Heat-bath dynamics of an Ising chain with second-neighbour coupling

Each site of an infinite chain has a spin + or −. A configuration's weight has a factor 4 for each pair of equal neighbours, 2/3 for each equal pair at distance 2 and 4 for each + spin. At rate 1 each site is redrawn given all the others. Bound the generator's gap Δ in equilibrium.

All bounds are rounded outwards (lower ones down, upper ones up), and net rates are rounded down. The percentage width comes from the printed bounds, as does the percentage after “at least”, which is rounded down.

Minus the generator is H = Σhᵢ, with projectors hᵢ = 1 − (conditional average over site i). In each context, with a dot for that site, the odds of +:− are
256:9 in ++·++
64:1 in ++·+− −+·++
16:9 in ++·−+ +−·++
4:1 in ++·−− +−·+− −+·−+ −−·++
1:9 in +−·−+
1:4 in +−·−− −−·−+
144:1 in −+·+−
9:1 in −+·−− −−·+−
9:16 in −−·−−

Path coupling gives Δ ≥ κ if a one-site difference between two copies always heals faster, by κ, than it spreads. It spreads to a neighbour at the difference of that neighbour's two flip rates. The worst contexts, one for each net rate:
context | healing rate | spreading rates at offsets −2,−1,1,2 | net
−+−+·−−−− | 1 | 16/1885, 3/5, 3/5, 4/25 | −0.369
++−+·−−−− | 1 | 64/3445, 3/5, 3/5, 4/25 | −0.379
++−−·+−−+ | 1 | 4/25, 27/50, 27/50, 4/25 | −2/5
++−−·−−+− | 1 | 4/25, 3/5, 3/5, 1/10 | −23/50
++−−·−−++ | 1 | 4/25, 3/5, 3/5, 4/25 | −13/25
So it fails.

H² is H plus anticommutators, and only nearby ones can be negative. They obey {hᵢ,hⱼ} ≥ −c(hᵢ + hⱼ), with c the largest canonical correlation below 1 between the two sites, given the rest. The leading cases at each distance, one for each nonzero value:
context | joint weights | c²
++··++ | [[4096,144], [144,81]] | 311040²/(4240·225·4240·225) = 0.106
++··+− | [[1024,16], [36,9]] | 8640²/(1040·45·1060·25) = 0.0602
++··−+ | [[64,36], [1,9]] | 540²/(100·10·65·45) = 0.0997
++··−− | [[64,16], [1,4]] | 240²/(80·5·65·20) = 36/325
+−··−+ | [[4,1], [1,4]] | 15²/(5·5·5·5) = 9/25
+−··−− | [[36,4], [9,16]] | 540²/(40·25·45·20) = 81/250
−−··−− | [[81,9], [9,16]] | 1215²/(90·25·90·25) = 0.292
++·+·−+ | [[1024,576], [36,9]] | 11520²/(1600·45·1060·585) = 0.00297
++·+·−− | [[256,64], [9,1]] | 320²/(320·10·265·65) = 0.00186
++·−·++ | [[64,36], [36,9]] | 720²/(100·45·100·45) = 16/625
++·−·+− | [[16,4], [9,1]] | 20²/(20·10·25·5) = 2/125
+−·+·+− | [[256,4], [144,1]] | 320²/(260·145·400·5) = 0.00136
+−·−·+− | [[4,1], [36,4]] | 20²/(5·40·40·5) = 1/100
−+·+·−− | [[576,144], [9,1]] | 720²/(720·10·585·145) = 8/9425
So c ≤ 3/5 and 0.16 at distances 1 and 2: H² ≥ (1 − 2Σc)H has coefficient −13/25 and fails.

The transfer matrix on ++, +−, −+, −− is [[32,3,0,0], [0,0,8,12], [48,2,0,0], [0,0,12,8]]/3. From 81x⁴ − 1080x³ + 2160x² − 2400x − 6400 = 0 its top eigenvalue is 11.25, with left vector (1, 0.09104, 0.03665, 0.04241) and right (1, 0.5864, 1.457, 0.6786). Unrounded, these give P(+++) = 0.8348, P(++−) = 0.0459, P(+−+) = 0.0277, P(+−−) = 0.0193, P(−++) = 0.0459, P(−+−) = 0.0011, P(−−+) = 0.0193, P(−−−) = 0.0060.

Upper bounds. A test function Σₓe^(ikx)uₓ gives Δ ≤ f/S, its Dirichlet form over its variance, per site. Below, [w] is 1 where the string w occurs and 0 elsewhere. For u = spin at k = 0, f sums probability × rate × |change|² over one direction of each move that contributes: ++(−→+)++ 0.026368 × 256/265 × 4; ++(−→+)+− 0.00064422 × 64/65 × 4; ++(−→+)−+ 0.014403 × 16/25 × 4; ++(−→+)−− 0.0044730 × 4/5 × 4; −+(−→+)++ 0.00064422 × 64/65 × 4; −+(−→+)+− 0.000015740 × 144/145 × 4; −+(−→+)−+ 0.00035189 × 4/5 × 4; −+(−→+)−− 0.00010929 × 9/10 × 4; +−(−→+)++ 0.014403 × 16/25 × 4; +−(−→+)+− 0.00035189 × 4/5 × 4; +−(−→+)−+ 0.0034964 × 1/10 × 4; +−(−→+)−− 0.0010859 × 1/5 × 4; −−(−→+)++ 0.0044730 × 4/5 × 4; −−(−→+)+− 0.00010929 × 9/10 × 4; −−(−→+)−+ 0.0010859 × 1/5 × 4; −−(−→+)−− 0.00033724 × 9/25 × 4. S is the Fourier sum of the covariances at all distances, and both come from unrounded values. The best few distinct bounds from each length of string, with k the best multiple of π/2 or π/3 for each u:
u | mean | covariance at distance 0, 1, … | k | S | f | Δ ≤
spin | 0.855 | 0.268, 0.0804, 0.00757 | 0 | 0.43826 | 0.21606 | 0.493
[++] | 0.881 | 0.105, 0.0592, 0.0157 | 0 | 0.2552 | 0.1334 | 0.523
[+−] | 0.0470 | 0.0448, −0.00221, −0.00155 | 0 | 0.0364 | 0.0277 | 0.761
[+++] | 0.835 | 0.138, 0.0944, 0.0532 | 0 | 0.462 | 0.260 | 0.563
[++−] | 0.0459 | 0.0438, −0.00211, −0.00211 | 0 | 0.03381 | 0.02625 | 0.777
[++++] | 0.791 | 0.165, 0.124, 0.0849, 0.0478 | 0 | 0.7040 | 0.4183 | 0.595
Optimizing u on 3, 4, 5, 7, 9 sites (4, 8, 16, 64, 256 parameters, 0.5 s) gives Δ ≤ 0.49122, 0.49053, 0.49049, 0.49048, 0.49048 at k = 0.

Lower bounds. Let εₘ be the least nonzero level of m consecutive terms with the worst fixed boundary. Terms more than 2 apart commute, so their products are ≥ 0, and ‖h‖ ≤ 1. Squaring the block and adding its translates, as Knabe did, then gives Δ ≥ (mεₘ − 2²)/(m − 2). A semidefinite program also finds a γ for which H² − γH splits into positive m-term pieces and positive distant products, so Δ ≥ γ.
m | largest matrix | εₘ ≥ | that boundary | Knabe | unknowns in the program | γ | seconds
3 | 8 | 0.4446 | +−…−+ | none | 96 | 0.4856 | 0.08
4 | 16 | 0.5127 | +−…−+ | none | 448 | 0.48968 | 0.2
5 | 32 | 0.5202 | ++…++ | none | 1920 | 0.49037 | 2
6 | 64 | 0.5107 | ++…++ | none | – | not run | 0.03
7 | 128 | 0.5052 | ++…++ | none | – | not run | 0.1
8 | 256 | 0.5017 | ++…++ | 0.00226 | – | not run | 0.4

So 0.49037 ≤ Δ ≤ 0.49048, a width of 0.022% of the upper bound. The level ε₈ exceeds Δ by at least 2.2%.